Ising model on the triangular lattice, with J₁, J₂, J₃, J₄ and h

The infinite triangular lattice consists of the integer points (x, y), with metric R² = x² + xy + y². Each site has a spin σ = ±1, and H = Σ J σᵢσⱼ − Σ h σᵢ, counting each pair once, with couplings labelled by symmetry class.

class | R² | example | pairs per site
1 | 1 | (0,0) to (1,0) | 3
2 | 3 | (0,0) to (1,1) | 3
3 | 4 | (0,0) to (2,0) | 3
4 | 7 | (0,0) to (2,1) | 6

Bound the ground-state energy per site, E₀, for (J₁, J₂, J₃, J₄, h) = (−4, 1, 1, 1, 1), (12, 2, 2, −1, 21), (3, 1, 1, −3, 2), (4, 1, 2, 1, 45) and (6, 1, 1, 1, 57).

With spatial averages M = ⟨σ⟩ and C = ⟨σᵢσⱼ⟩, the energy per site is E = 3J₁C₁ + 3J₂C₂ + 3J₃C₃ + 6J₄C₄ − hM. An inequality that holds in every state of a small cluster can be averaged over all the cluster's symmetry images. That makes it a linear constraint on these moments in any configuration, periodic or not. Below, a, b, c, … are the values on a cluster's sites, in order, and brackets give the classes of their pairs. Each step adds a constraint that the last optimum violates, and minimizes E again. The steps were picked from a wider search, with the final certificate known.

For (−4, 1, 1, 1, 1), E = −M − 12C₁ + 3C₂ + 3C₃ + 6C₄. Term by term, E ≥ −25 at the moments (M, C₁, C₂, C₃, C₄) = (1, 1, −1, −1, −1).
On the pair a (0,0), b (2,1) [in class 4], L₁ = ⟨(1−a)(1−b)⟩ = 1 − 2M + C₄ ≥ 0. It was −2 at the last optimum; now linear programming gives E ≥ −24 at (0, 1, −1, −1, −1).
On the straight row a (0,0), b (1,0), c (2,0) [ab, bc in class 1; ac in 3], ⟨(a−b+c)²⟩ = 3 − 4C₁ + 2C₃ ≥ 1, as the sum is odd, so L₂ = 1 − 2C₁ + C₃ ≥ 0. It was −2; now E ≥ −18 at (0, 1, −1, 1, −1).
On (0,0), (1,0), (1,1) [ab, bc in 1; ac in 2], (a−b+c)² ≥ 1 gives L₃ = 1 − 2C₁ + C₂ ≥ 0. It was −2; now E ≥ −12 at (0, 1, 1, 1, −1).
On (3,0), (0,1), (1,3) [all pairs in class 4], (a+b+c)² ≥ 1 gives L₄ = 1 + 3C₄ ≥ 0. It was −2; now E ≥ −25/3 at (1/3, 1, 1, 1, −1/3).
On a (1,−1), b (−2,0), c (0,0), d (0,1) [ac, cd in 1; ad in 2; bc in 3; ab, bd in 4], ⟨(a+b−c+d−1)²⟩ = 5 − 4M − 4C₁ + 2C₂ − 2C₃ + 4C₄ ≥ 1, so L₅ = 2 − 2M − 2C₁ + C₂ − C₃ + 2C₄ ≥ 0. It was −4/3, but (1/3, 1/3, −1/3, −1/3, −1/3) still reaches −25/3.
On the centred triangle a (1,−1), b (−1,0), c (0,0), d (0,1) [ac, bc, cd in 1; ab, ad, bd in 2], ⟨(a+b−c+d−1)²⟩ = 5 − 4M − 6C₁ + 6C₂ ≥ 1, so L₆ = 2 − 2M − 3C₁ + 3C₂ ≥ 0. It was −2/3; now E ≥ −41/5 at (1/5, 7/15, −1/15, −1/15, −1/3).
The certificate is E + 41/5 = (33/10)L₂ + (21/10)L₃ + (9/5)L₄ + (3/10)L₅ + (1/5)L₆, in which no term is negative. From above, a search of periodic cells suggests σ = −1 only where y ≡ 0, 1 mod 5 (5-site cell). Per cell 4 of 15, 8 of 15, 8 of 15 and 20 of 30 pairs are antiparallel, which matches the optimum, so E₀ = −41/5.
Relative to the ordering energy (a uniformly random configuration’s energy minus this one’s), 41/5, the gap went 205%, 193%, 120%, 46%, 1.6%, 1.6%, 0, and dropping one constraint reopens it to 75% (L₂), 34% (L₃), 44% (L₄), 1.6% (L₅) or 1.6% (L₆). For general couplings the multipliers are (18J₃ + 3h − 6J₁ − 12J₂)/10 on L₂, (6J₂ − 12J₁ − 24J₃ − 9h)/10 on L₃, (2J₁ + 4J₂ + 4J₃ + 10J₄ − h)/5 on L₄, (3h − 6J₁ − 12J₂ − 12J₃)/10 on L₅ and (3J₁ + 6J₂ + 6J₃ + h)/5 on L₆. Varying J₃ alone, the proof holds for 5/6 ≤ J₃ ≤ 5/4. Above 5/4 the structure is beaten by σ = −1 only where y ≡ 0, 1 mod 4 (4-site cell), with moments (0, 1/3, −1/3, −1/3, −1/3).

For (12, 2, 2, −1, 21), E = −21M + 36C₁ + 6C₂ + 6C₃ − 6C₄. With L₁ to L₆, E ≥ −75 at (1, −1, −1, −1, 1).
On (0,0), (2,0) [in class 3], L₇ = ⟨(1−a)(1−b)⟩ = 1 − 2M + C₃ ≥ 0. It was −2; now E ≥ −63 at (1, −1, −1, 1, 1).
On (0,0), (1,1) [in class 2], L₈ = ⟨(1−a)(1−b)⟩ = 1 − 2M + C₂ ≥ 0. It was −2; now E ≥ −54 at (0, −1, −1, −1, 1).
On the rhombus a (0,0), b (1,0), c (0,1), d (1,1) [ab, ac, bc, bd, cd in 1; ad in 2], ⟨(a+b+c+d−1)²⟩ = 5 − 8M + 10C₁ + 2C₂ ≥ 1, so L₉ = 2 − 4M + 5C₁ + C₂ ≥ 0. It was −4; now E ≥ −33 at (−1, −1, −1, −1, 1).
On a (0,0), b (1,0), c (2,0), d (0,1), e (1,1), f (0,2) [ab, ad, bc, bd, be, ce, de, df, ef in 1; ae, bf, cd in 2; ac, af, cf in 3], ⟨(a+b+c+d+e+f−1)²⟩ = 7 − 12M + 18C₁ + 6C₂ + 6C₃ ≥ 1, so L₁₀ = 1 − 2M + 3C₁ + C₂ + C₃ ≥ 0. It was −2; now E ≥ −51/2 at (−1/2, −1, 1, 0, 1).
On a (−1,−1), b (0,0), c (1,0), d (0,1) [bc, bd, cd in 1; ab in 2; ac, ad in 4], ⟨(b+c+d−a−1)²⟩ = 5 − 4M + 6C₁ − 2C₂ − 4C₄ ≥ 1, so L₁₁ = 2 − 2M + 3C₁ − C₂ − 2C₄ ≥ 0. It was −3; now E ≥ −21 at (−1, −1, −1, 1, 1).
On a (1,0), b (3,0), c (0,1), d (1,1), e (0,2), f (2,2) [ac, ad, cd, ce, de in 1; ae, bd, bf, df in 2; ab, ef in 3; af, bc, be, cf in 4], ⟨(a−b+2c+2d+e−f−1)²⟩ = 13 − 8M + 24C₁ − 4C₂ − 4C₃ − 12C₄ ≥ 1, so L₁₂ = 3 − 2M + 6C₁ − C₂ − C₃ − 3C₄ ≥ 0. It was −4; now E ≥ −273/19 at (7/19, −1/19, −5/19, 3/19, 13/19).
On a (2,−2), b (0,0), c (1,0), d (2,0), e (0,1), f (1,1) [bc, be, cd, ce, cf, df, ef in 1; ac, bf, de in 2; ab, ad, bd in 3; ae, af in 4], ⟨(b+c+d+e+f−a−1)²⟩ = 7 − 8M + 14C₁ + 2C₂ − 2C₃ − 4C₄ ≥ 1, so L₁₃ = 3 − 4M + 7C₁ + C₂ − C₃ − 2C₄ ≥ 0. It was −12/19; now E ≥ −57/4 at (1/4, −1/4, 1/4, 0, 1/4).
The certificate is E + 57/4 = (3/16)L₉ + (123/16)L₁₀ + (9/16)L₁₁ + (3/2)L₁₂ + (3/16)L₁₃. Take σ = −1 only at (0,0), (3,0), (1,1), (1,2), (3,2), (2,3), with periods (4,0), (0,4) (16-site 4×4 cell). Per cell 30 of 48, 18 of 48, 24 of 48 and 36 of 96 pairs are antiparallel, which matches the optimum, so E₀ = −57/4.
Relative to the ordering energy, 57/4, the gap went 426%, 342%, 279%, 132%, 79%, 47%, 0.83%, 0, and dropping one constraint reopens it to 0.83% (L₉), 89% (L₁₀), 1.4% (L₁₁), 19% (L₁₂) or 0.83% (L₁₃). As C₃ = −(1/4)L₉ + (3/4)L₁₀ + (1/4)L₁₁ − (1/4)L₁₃, any configuration within ε of E₀ has −(4/3)ε ≤ C₃ ≤ (4/9)ε.

For (3, 1, 1, −3, 2), E = −2M + 9C₁ + 3C₂ + 3C₃ − 18C₄. With L₁ to L₁₃, E ≥ −25 at (−1, −5/9, −1, −1/3, 1).
On (0,0), (2,1), (1,2) [bc in 1; ab, ac in 4], (b+c−a)² ≥ 1 gives L₁₄ = 1 + C₁ − 2C₄ ≥ 0. It was −14/9; now E ≥ −14 at (−1/2, 0, −1, −1, 1/2).
On (2,0), (0,1), (1,2) [all pairs in class 2], (a+b+c)² ≥ 1 gives L₁₅ = 1 + 3C₂ ≥ 0. It was −2; now E ≥ −38/3 at (−1/6, 0, −1/3, −1, 1/2).
On (0,0), (2,0), (0,2) [all pairs in class 3], (a+b+c)² ≥ 1 gives L₁₆ = 1 + 3C₃ ≥ 0. It was −2; now E ≥ −35/3 at (1/3, 1/9, −1/3, −1/3, 5/9).
On a (0,0), b (1,0), c (2,0), d (0,2) [ab, bc in 1; bd in 2; ac, ad, cd in 3], ⟨(a+b+c+d−1)²⟩ = 5 − 8M + 4C₁ + 2C₂ + 6C₃ ≥ 1, so L₁₇ = 2 − 4M + 2C₁ + C₂ + 3C₃ ≥ 0. It was −4/9; now E ≥ −23/2 at (1/4, 1/6, −1/3, −1/3, 7/12).
On (1,0), (3,1), (0,2) [ac in 2; ab, bc in 4], (a−b+c)² ≥ 1 gives L₁₈ = 1 + C₂ − 2C₄ ≥ 0. It was −1/2; now E ≥ −53/5 at (1/5, −1/15, −1/15, −1/3, 7/15).
The certificate is E + 53/5 = (3/5)L₁₀ + (34/5)L₁₄ + (3/5)L₁₆ + (1/5)L₁₇ + (11/5)L₁₈. Take σ = −1 only where x − y ≡ 0, 1 mod 5 (5-site cell). Per cell 8 of 15, 8 of 15, 10 of 15 and 8 of 30 pairs are antiparallel, which matches the optimum, so E₀ = −53/5.
Relative to the ordering energy, 53/5, the gap went 136%, 32%, 19%, 10%, 8.5%, 0, and dropping one constraint reopens it to 3.8% (L₁₀), 51% (L₁₄), 11% (L₁₆), 0.63% (L₁₇) or 8.5% (L₁₈). The simpler choice of σ = −1 only where x − y ≡ 0, 1 mod 4 (4-site cell) has moments (0, −1/3, 1/3, −1/3, 1/3), so the certificate's nonzero terms are L₁₇ = 2/3 and L₁₈ = 2/3, and it lies (1/5)·(2/3) + (11/5)·(2/3) = 8/5 above the lower bound.

For (4, 1, 2, 1, 45), E = −45M + 12C₁ + 3C₂ + 6C₃ + 6C₄. With L₁ to L₁₈, E ≥ −24 at (11/17, 1/17, 5/17, 5/17, 5/17).
On (0,0), (1,0) [in class 1], L₁₉ = ⟨(1−a)(1−b)⟩ = 1 − 2M + C₁ ≥ 0. It was −4/17; now E ≥ −45/2 at (1/2, 0, 0, 0, 0).
On a (0,0), b (1,0), c (2,0), d (0,1), e (1,1), f (2,1) [ab, ad, bc, bd, be, ce, cf, de, ef in 1; ae, bf, cd in 2; ac, df in 3; af in 4], ⟨(a+b+c+d+e+f−3)²⟩ = 15 − 36M + 18C₁ + 6C₂ + 4C₃ + 2C₄ ≥ 1, so L₂₀ = 7 − 18M + 9C₁ + 3C₂ + 2C₃ + C₄ ≥ 0. It was −2; now E ≥ −21 at (2/3, 1/3, 1/3, 1/3, 1/3).
On a (0,0), b (1,0), c (2,0), d (0,1), e (1,1), f (2,1), g (1,2) [ab, ad, bc, bd, be, ce, cf, de, ef, eg, fg in 1; ae, bf, cd, cg, dg in 2; ac, bg, df in 3; af, ag in 4], ⟨(a+b+c+d+e+f+g−4)²⟩ = 23 − 56M + 22C₁ + 10C₂ + 6C₃ + 4C₄ ≥ 1, so L₂₁ = 11 − 28M + 11C₁ + 5C₂ + 3C₃ + 2C₄ ≥ 0. It was −2/3; now E ≥ −62/3 at (5/9, 1/9, 5/9, 1/9, 1/9).
The certificate is E + 62/3 = (29/6)L₁ + (25/6)L₇ + 5L₁₉ + (1/6)L₂₀ + (1/2)L₂₁. Take σ = −1 only at (0,0), (1,1), with periods (3,0), (0,3) (9-site 3×3 cell). Per cell 12 of 27, 6 of 27, 12 of 27 and 24 of 54 pairs are antiparallel, which matches the optimum, so E₀ = −62/3.
Relative to the ordering energy, 62/3, the gap went 16%, 8.9%, 1.6%, 0, and dropping one constraint reopens it to 14% (L₁), 13% (L₇), 2.5% (L₁₉), 0.50% (L₂₀) or 1.6% (L₂₁). As C₃ = 1/9 + (1/9)L₁ + (8/9)L₇ − (4/3)L₁₉ + (5/9)L₂₀ − (1/3)L₂₁, any configuration within ε of E₀ has 1/9 − (2/3)ε ≤ C₃ ≤ 1/9 + (10/3)ε.

For (6, 1, 1, 1, 57), E = −57M + 18C₁ + 3C₂ + 3C₃ + 6C₄. With L₁ to L₂₁, E ≥ −195/7 at (5/7, 3/7, 3/7, 3/7, 3/7).
On a (2,−1), b (0,0), c (1,0), d (2,0), e (−1,1), f (0,1), g (1,1), k (0,2), l (1,2) [ac, ad, bc, be, bf, cd, cf, cg, dg, ef, fg, fk, gk, gl, kl in 1; ab, ag, bg, ce, ck, df, dl, ek, fl in 2; af, bd, bk, cl, dk, eg in 3; ae, ak, al, bl, de, el in 4], ⟨(a+b+c+d+e+f+g+k+l−6)²⟩ = 45 − 108M + 30C₁ + 18C₂ + 12C₃ + 12C₄ ≥ 1, so L₂₂ = 22 − 54M + 15C₁ + 9C₂ + 6C₃ + 6C₄ ≥ 0. It was −8/7; now E ≥ −83/3 at (7/9, 5/9, 5/9, 5/9, 5/9).
The certificate is E + 83/3 = 5L₁ + 2L₇ + (3/2)L₈ + (31/2)L₁₉ + (1/6)L₂₂. Take σ = −1 only at (0,0), with periods (3,0), (0,3) (9-site 3×3 cell). Per cell 6 of 27, 6 of 27, 6 of 27 and 12 of 54 pairs are antiparallel, which matches the optimum, so E₀ = −83/3.
Relative to the ordering energy, 83/3, the gap went 0.69%, 0, and dropping one constraint reopens it to 8.4% (L₁), 1.9% (L₇), 0.60% (L₈), 5.7% (L₁₉) or 0.69% (L₂₂). The simpler choice of σ = +1 everywhere has moments (1, 1, 1, 1, 1), so the certificate's nonzero term is L₂₂ = 4, and it lies (1/6)·4 = 2/3 above the lower bound.

The searches whose results were kept took 1 s.